Four spin-½ fermions on a ring with a lattice of two wells

Four spin-½ fermions (ħ = m = 1) move in the continuum on a ring of circumference 12, with −6 ≤ x ≤ 6, in the potential v(x) = −0.2 cos(πx/3). They have the Rydberg-dressed repulsion w(r) = 0.5/[1 + r⁶] along the chord r = (12/π)|sin(πΔx/12)|. E is the lowest singlet without flux. What does a flux Φ of half a quantum do?

Bounds, including those on one-particle levels, are rounded outwards (lower ones down, upper ones up). Gaps come from the printed numbers.

The lowest one-particle levels are:
Φ | orbital | free wavenumber | energy to first order in v | certified at least
0 | 1 | 0 | 0 + 0 | −0.035
0 | 2, 3 | ±(1/6)π | 0.137 + 0 ± 0.100 | 0.028, 0.227
0 | 4, 5 | ±(1/3)π | 0.548 + 0 ± 0 | 0.542, 0.576
0 | 6, 7 | ±(1/2)π | 1.234 + 0 ± 0 | 1.237, 1.239
½ | 1, 2 | ±(1/12)π | 0.034 + 0 ± 0 | −0.010, −0.010
½ | 3, 4 | ±(1/4)π | 0.308 + 0 ± 0 | 0.332, 0.332
Dropping w gives E ≥ −2 × 0.035 + 2 × 0.028 = −0.014.

A preliminary trial state gives E ≤ 0.4. Bazley's inequality w ≥ P[P(w + c)⁻¹P]⁻¹P − c holds for any projection P and shift c > 0. If P keeps the orbital products with energy under the cutoff 0.4 + 6c, all others stay at or above 0.4, and a finite matrix gives the bound. Projected singly, the pairs in the orbitals (1,1,2,2), even or odd under exchange, would trade means for harmonic means:
pair | number | ⟨w⟩ | 1/⟨1/(w + 0.05)⟩ − 0.05
(1,1) even | 1 | 0.103 | 0.019
(1,2) odd | 3 | 0.1145 − 0.1122 ≈ 0.0023 | 0.0009
(1,2) even | 1 | 0.1145 + 0.1122 ≈ 0.2267 | 0.0665
(2,2) even | 1 | 0.134 | 0.025
First order is about −0.014 + 0.103 + 3 × 0.0023 + 0.2267 + 0.134 ≈ 0.457. The cutoff 0.7 keeps ten singlets and gives 0.167. The best trial state's main configurations in the first eight orbitals have these uncertified weights.
orbitals | energy | in that matrix's lowest state | in the best trial state
(1,1,2,2) | −2 × 0.035 + 2 × 0.028 = −0.014 | 0.9922 | 0.9143
(1,2,2,5) | −0.035 + 2 × 0.028 + 0.576 = 0.597 | 0.0056 | 0.0254
(1,2,3,4) | −0.035 + 0.028 + 0.227 + 0.542 = 0.762 | left out | 0.0179
(2,2,3,3) | 2 × 0.028 + 2 × 0.227 = 0.510 | 0.0015 | 0.0145
(1,1,3,3) | −2 × 0.035 + 2 × 0.227 = 0.384 | 0.0007 | 0.0058
(1,1,2,6) | −2 × 0.035 + 0.028 + 1.237 = 1.195 | left out | 0.0055
(1,1,4,4) | −2 × 0.035 + 2 × 0.542 = 1.014 | left out | 0.0034
all others | – | under 0.0005 | 0.0132

Rayleigh–Ritz gives upper bounds, and gaps are relative to w's effect, 0.400.
c | cutoff | states | lower | upper | gap | time
0.05 | 0.7 | 10 | 0.16 | 0.44 | 70% | 0.098 s
0.15 | 1.3 | 37 | 0.29 | 0.41 | 30% | 80 ms
0.3 | 2.2 | 99 | 0.350 | 0.392 | 11% | 0.11 s
0.5 | 3.4 | 249 | 0.372 | 0.389 | 4.3% | 0.29 s
1 | 6.4 | 895 | 0.3841 | 0.3861 | 0.50% | 1.3 s
At the fixed cutoff 3.4, c = 0.025 gives 0.291, c = 0.25 gives 0.361, c = 0.5 gives 0.372 and c = 0.55 gives only the omitted states' 3.4 − 6 × 0.55 = 0.1. Altogether 0.3841 ≤ E ≤ 0.3861.

The same method encloses the other states.
state | bound without w | main orbitals and weight | lower | upper | minus E
lowest triplet at Φ = 0 | 0.185 | (1,1,2,3), 94% | 0.4647 | 0.4670 | [0.0786, 0.0829]
lowest quintet at Φ = 0 | 0.762 | (1,2,3,4), over 99% | 0.86977 | 0.86998 | [0.48367, 0.48588]
lowest singlet at Φ = ½ | −0.040 | degenerate | 0.3323 | 0.3342 | [−0.0538, −0.0499]
lowest triplet at Φ = ½ | 0.302 | degenerate | 0.5610 | 0.5637 | [0.1749, 0.1796]
lowest quintet at Φ = ½ | 0.644 | degenerate | 0.74993 | 0.75014 | [0.36383, 0.36604]
The flux lowers the ground state by between 0.0499 and 0.0538. The ground state is a singlet at both fluxes.

Other repulsions give:
w | ground state at Φ = 0 | at Φ = ½ | shift
0.05/[1 + r⁶] | singlet [0.03461, 0.03473] | singlet [0.00622, 0.00634] | [−0.02851, −0.02827]
0.125/[1 + r⁶] | singlet [0.10089, 0.10155] | singlet [0.06864, 0.06928] | [−0.03291, −0.03161]
0.25/[1 + r⁶] | singlet [0.2036, 0.2056] | singlet [0.1644, 0.1666] | [−0.0412, −0.0370]
0.75/[1 + r⁶] | singlet [0.5268, 0.5344] | singlet [0.4648, 0.4721] | [−0.0696, −0.0547]